Sums of squares for the gap of a 5-state chain with a matrix-product ground state

On an infinite chain with the states |0⟩, |1⟩, |2⟩, |3⟩, |4⟩, Ω has amplitudes ⋯A(s₁)A(s₂)⋯, where
A(0) = [[1,2,0], [0,0,0], [0,0,1]]
A(1) = [[0,0,1], [0,0,1], [0,1,0]]
A(2) = [[0,0,0], [0,0,0], [2,1,0]]
A(3) = [[0,1,0], [1,0,0], [0,0,0]]
A(4) = [[2,0,0], [1,2,0], [0,0,1]]
In H = Σhᵢ, each h = P₁ + P₂ + P₃ + 3P₄ acts on 2 adjacent sites. The P's project on the spans of these vectors:
P₁: |22⟩
P₂: |32⟩
P₃: |00⟩ − |03⟩ − |11⟩ + |33⟩; |04⟩ + |30⟩ − |33⟩ − |34⟩ − |40⟩ + |43⟩; |03⟩ − |04⟩ + |12⟩ − |30⟩ − |33⟩ − |34⟩ + |40⟩; |03⟩ + |11⟩ − |30⟩ + |33⟩ − |34⟩ − |40⟩ + 2|43⟩; 2|00⟩ − |04⟩ + |11⟩ − |12⟩ − |21⟩ − 2|30⟩ + |44⟩; 2|11⟩ + 2|12⟩ + |30⟩ + |33⟩ + |34⟩ − |40⟩ − |43⟩ − |44⟩; 2|00⟩ + 3|03⟩ − |04⟩ − |12⟩ + |30⟩ − |40⟩ + |43⟩
P₄: |02⟩ − |42⟩; |10⟩ − |31⟩; |10⟩ − |14⟩ + |23⟩; |02⟩ + |13⟩ − |24⟩ + |42⟩; |10⟩ − |14⟩ + |20⟩ − |23⟩; |02⟩ − 3|13⟩ − |23⟩ + |42⟩; |01⟩ + |02⟩ − 3|10⟩ − |13⟩ − 3|14⟩ − 3|31⟩ + 3|41⟩ + |42⟩
Bound the bulk gap Δ.

All bounds are rounded outwards (lower ones down, upper ones up). The percentage width comes from the printed bounds, as does the percentage after “at least”, which is rounded down.

The entries of A(s₁)A(s₂) give the 2-site states that occur in Ω:
(1,1): |00⟩ + 2|03⟩ + 4|04⟩ + 2|12⟩ + |33⟩ + |34⟩ + 2|40⟩ + 4|44⟩
(1,2): 2|00⟩ + |03⟩ + 4|04⟩ + |11⟩ + |12⟩ + 2|34⟩ + 4|40⟩ + 2|43⟩
(1,3): 3|01⟩ + |10⟩ + |14⟩ + |31⟩ + 2|41⟩
(2,1): 2|12⟩ + |30⟩ + 2|34⟩ + |40⟩ + 2|43⟩ + 4|44⟩
(2,2): |11⟩ + |12⟩ + 2|30⟩ + |33⟩ + 2|40⟩ + |43⟩ + 4|44⟩
(2,3): |10⟩ + |14⟩ + |31⟩ + 3|41⟩
(3,1): 2|02⟩ + |13⟩ + |14⟩ + 2|20⟩ + |23⟩ + 5|24⟩ + 2|42⟩
(3,2): |01⟩ + |02⟩ + 2|14⟩ + 4|20⟩ + 2|23⟩ + 2|24⟩ + |41⟩ + |42⟩
(3,3): |00⟩ + |04⟩ + |11⟩ + 3|21⟩ + |40⟩ + |44⟩
They span 9 of 25 dimensions. Products of length 2 span all 3×3 matrices and 3 sites have exactly 9 zero-energy states. So on any longer stretch those differ only by their end indices, and Ω is the infinite chain's only one.

The transfer map E(X) = ΣA(s)XA(s)ᵀ is [[5,2,2,5,1], [2,4,1,0,1], [2,1,4,0,1], [2,2,2,4,1], [4,2,2,2,2]] on X₁₁,X₁₂,X₂₁,X₂₂,X₃₃ and [[3,2,0,1], [1,2,0,1], [0,1,3,2], [0,1,1,2]] on X₁₃,X₂₃,X₃₁,X₃₂. From (x − 1)(x − 3)(x − 11)(x² − 4x + 2)(x² − 4x + 6)(x² − 6x + 6) = 0 its top eigenvalue is λ = 11, with left eigenvector L = [[11,8,0], [8,9,0], [0,0,4]] and right R = [[15,7,0], [7,10,0], [0,0,12]]. The next in modulus is 4.732, so the correlation length is 1.19.

One site has density matrix [[961,0,0,529,1350], [0,472,96,0,0], [0,96,392,0,0], [529,0,0,357,871], [1350,0,0,871,2383]]/4565. A single mode Σₓe^(ikx)(Oₓ − ⟨O⟩)Ω is orthogonal to Ω, so Δ is at most its energy f/S, where f and S are the Fourier sums over all x of ⟨O₀†HOₓ⟩ and of the connected Cₓ = ⟨O₀†Oₓ⟩. Cₓ and S come from unrounded values. The 9 best distinct bounds from the |s⟩⟨t|, with k the best multiple of π/2 or π/3 for each O:
O | ⟨O⟩ | C₀, C₁, C₂ | f | k | S | Δ ≤
|0⟩⟨0| | 0.211 | 0.166, −0.0252, −0.00488 | 0.15857 − 0.051356 cos k | π/2 | 0.17620 | 0.900
|0⟩⟨3| | 0.116 | 0.0648, 0.000113, 0.000405 | 0.0548 − 0.00534 cos k | 0 | 0.0667 | 0.742
|0⟩⟨4| | 270/913 | 0.435, 0.0473, 0.0141 | 0.4153 + 0.03026 cos k | 0 | 0.5688 | 0.784
|1⟩⟨3| | 0 | 357/4565, 0, 0.000456 | 0.213 − 0.129 cos k | 0 | 0.0804 | 1.05
|1⟩⟨4| | 0 | 0.522, 0.0234, 0.0131 | 1.412 − 0.8601 cos k | 0 | 0.6168 | 0.895
|2⟩⟨3| | 0 | 357/4565, 0, 0 | 0.219 − 0.134 cos k | 0 | 357/4565 | 1.09
|2⟩⟨4| | 0 | 0.522, 0.0186, 0.00744 | 1.43 − 0.812 cos k | 0 | 0.584 | 1.06
|4⟩⟨0| | 270/913 | 0.123, 0.0473, 0.0141 | 0.1555 − 0.005427 cos k | 0 | 0.2573 | 0.584
|4⟩⟨3| | 0.191 | 0.0418, 0.00669, 0.000678 | 0.04704 + 0.008521 cos k | 0 | 0.05636 | 0.986
Optimizing a plane wave of one tensor B that replaces the A's on 1, 2, 3 sites (36, 180, 900 parameters, 6 s) gives Δ ≤ 0.165, 0.148, 0.147 at k = 0.

Lower bounds. Let εₘ be the least nonzero level of m consecutive terms with open ends. Terms more than 1 apart commute, so their products are ≥ 0, and ‖h‖ ≤ 3. Squaring the block and adding its translates, as Knabe did, then gives Δ ≥ (mεₘ − 3)/(m − 1), which no length below makes positive. More flexibly, a semidefinite program makes Σᵢⱼhᵢhⱼ/(m − |i − j|) − γΣhᵢ/m + Y⊗1 − 1⊗Y ≥ 0 on the block, where Y acts on the excited states of m − 1 terms, within each class of strings that they connect. Over all translates Y cancels and only distant products are missing, so H² ≥ γH and Δ ≥ γ.
m | largest matrix | εₘ ≥ | unknowns in Y | γ | seconds
2 | 62 | 0.1171 | 58 | fails (≈ −0.51) | 0.1
3 | 312 | 0.0872 | 3308 | 0.0936 | 17

What mattered at m = 3. Each version of that inequality is limited by a worst block state (uncertified), whose products at distance 0, 1, … add up to about the best γ, in units of its energy. With Y = 0 it has 20, 60, 20% of its energy on successive terms, whereas Y forces equal shares.
version | % of its energy in the leading parts of h | products by distance | γ
Y = 0 | P₄: 61, P₃: 38, the rest: 1 | 2.229, −3.052, 0.174 | none
no products beyond distance 1 | P₃: 96, P₄: 4, the rest: <1 | 1.073, −1.282 | none
full | P₃: 91, P₄: 9, the rest: <1 | 1.1858, −1.2546, 0.1624 | 0.0936
The best trial state puts <1, <1, 71, 29% of its energy in P₁, P₂, P₃, P₄.

So 0.0936 ≤ Δ ≤ 0.147, a width of 36% of the upper bound. The level ε₃ ≤ 0.0873, with 22, 54, 24% of its energy on successive terms, lies at least 6.7% below Δ: the ends put it inside the bulk gap. A ring of 6 sites has gap 0.143 (uncertified).